⁷⁷Sr in the p3/2–f5/2–p1/2 shell model with a surface delta force

⁷⁷Sr is modelled as ten protons and eleven neutrons outside an inert ⁵⁶Ni core, in the finite basis of the orbits 1p3/2, 0f5/2 and 1p1/2 at ε = 0, 0.8 and 1.1 MeV. They interact only through the surface delta force −4πA δ(Ω₁₂), with all radial integrals set to 1 and A = 0.4 MeV for pairs of isospin 0 and 0.25 MeV for isospin 1. Bound the ground-state energy E, the lowest of 128 levels.

Bounds are rounded outwards (lower ones down, upper ones up). Gaps come from the printed numbers.

Diagonal elements of the interaction V, in MeV:
p3/2–p3/2, J = 0…3: −0.50, −0.48, −0.10, −0.48
p3/2–f5/2, J = 1…4: −1.44, −0.57, −0.30, −0.57 (T = 0) and 0, −0.09, 0, −0.29 (T = 1)
p3/2–p1/2, J = 1, 2: −0.80, −0.48 (T = 0) and 0, −0.20 (T = 1)
f5/2–f5/2, J = 0…5: −0.75, −0.65, −0.17, −0.37, −0.07, −0.57
f5/2–p1/2, J = 2, 3: −0.32, −0.80 (T = 0) and −0.30, 0 (T = 1)
p1/2–p1/2, J = 0, 1: −0.25, −0.40
Between J = 0 pairs in p3/2, f5/2, p1/2, V ≈ [−0.50, −0.61, −0.35; −0.61, −0.75, −0.43; −0.35, −0.43, −0.25].

Average over all determinants of protons (p3/2)⁴ (f5/2)⁶, neutrons (p3/2)⁴ (f5/2)⁶ (p1/2)¹. Pair counts times means of the unrounded V, isospin 0 then 1, are 10·(−0.480) + 18·(−0.167) for p3/2–p3/2, 24·(−0.600) + 72·(−0.125) for p3/2–f5/2, 2·(−0.600) + 6·(−0.125) for p3/2–p1/2, 21·(−0.514) + 45·(−0.150) for f5/2–f5/2 and 3·(−0.600) + 9·(−0.125) for f5/2–p1/2. With Σε = 10.7, this centroid gives E ≤ −42.92.

H is the sum over 210 pairs of V + (ε₁ + ε₂)/20, whose lowest eigenvalues, with their (J, T), are at least −2.343 (1, 0), −1.443 (0, 1), −1.330 (1, 0), −1.314 (2, 0) and −1.290 (3, 0). So E ≥ 210·(−2.343) ≥ −492.03. By Sasaki's bound one pair state holds at most (21 − 1)/2 = 10 pairs, so filling the multiplets gives E ≥ 30·(−2.343) + 30·(−1.443) + 30·(−1.330) + 50·(−1.314) + 70·(−1.290) ≥ −309.48.

Minimizing ⟨H⟩ over two-body density matrices that obey necessary conditions gives a lower bound. Coupled to good angular momentum, the matrix has 63 entries, with ⟨T²⟩ ≥ 3/4. D, Q and G require ⟨O†O⟩ ≥ 0 for O = aa, a†a† and a†a, and T1 and T2 require ⟨O†O + OO†⟩ ≥ 0 for a†a†a† and a†a†a, in blocks labelled by the rank and isospin of O. Where a row's optimum clearly violates a block not yet imposed, one is named.
conditions | blocks, largest size | E ≥ | gap | violated eigenvalue | time
D | 10, 5 | −356.96 | 14507% | G(1, 0): −17 | 30 ms
DQ | 20, 5 | −46.47 | 65% | G(2, 0): −0.15 | 50 ms
DG | 22, 8 | −48.13 | 142% | Q(2, 0): −0.14 | 80 ms
DQG | 32, 8 | −45.44 | 17% | T2(5/2, 1/2): −0.032 | 80 ms
+T1 | 45, 22 | −45.44 | 17% | T2(5/2, 1/2): −0.032 | 0.2 s
+T2 | 60, 66 | −45.36 | 13% | – | 1 s
From above, Hartree–Fock (0.3 s) gives −44.04 and diagonalization (128 states, 90 ms) gives −45.07. So −45.36 ≤ E ≤ −45.07 MeV, with the lower bound from the +T2 row, whose own certificate isn't printed. Gaps to that upper bound are shares of 2.15 MeV, the trial state's gain below the centroid.

In the trial state, the DQG certificate's squares make up its gap of 0.37 MeV (G 55%, Q 45%). Of its 12 G blocks, these matter most. Listed, from unrounded values, are the lowest eigenvalue at the DQ optimum, the MeV lost if the block is dropped, its squares' value in the trial state, and the main transitions in its leading square.
block | eigenvalue | loss | value | transitions
(1, 0) | −0.11 | 0.30 | 0.01 | 64% f5/2→f5/2, 33% p3/2→p3/2
(2, 0) | −0.15 | 0.013 | 0.09 | 37% p1/2→p3/2, 33% p1/2→f5/2, 21% f5/2→p1/2
(3, 0) | −0.11 | 0.0058 | 0.06 | 36% f5/2→p3/2, 34% f5/2→f5/2, 17% p3/2→p3/2

The orbits' occupations (uncertified), and the number of pairs in the fullest J = 0 isotriplet, with I the total spin:
optimum | p3/2 | f5/2 | p1/2 | pairs | ⟨I²⟩
DQ | 7.39 | 10.44 | 3.17 | 3.67 | −13.5
DQG | 7.36 | 10.65 | 2.99 | 2.59 | 0.3
+T1 | 7.36 | 10.65 | 2.99 | 2.59 | 0.3
+T2 | 7.43 | 10.60 | 2.97 | 2.70 | 0.7
Hartree–Fock | 7.65 | 10.57 | 2.78 | 2.76 | 11.6
diagonalization | 7.59 | 10.76 | 2.65 | 2.83 | 0.8

The lowest level of each of these spins, with the same H, has these two lower bounds and upper bound:
I | DQG | +T2 | E ≤
1/2 | −45.42 | −45.36 | −45.07
3/2 | −45.25 | −45.20 | −44.46
5/2 | −44.93 | −44.89 | −44.60
7/2 | −44.48 | −44.44 | −43.30
9/2 | −43.89 | −43.83 | −43.42
11/2 | −43.13 | −43.08 | −42.52
13/2 | −42.11 | −42.10 | −42.09
These figures can't order I = 3/2 against I = 1/2. Above the I = 1/2 level, I = 5/2 lies at 0.18 to 0.76, I = 9/2 lies at 1.24 to 1.94 and I = 7/2 lies at 0.63 to 2.06 MeV, and I = 11/2 and 13/2 lie above it too.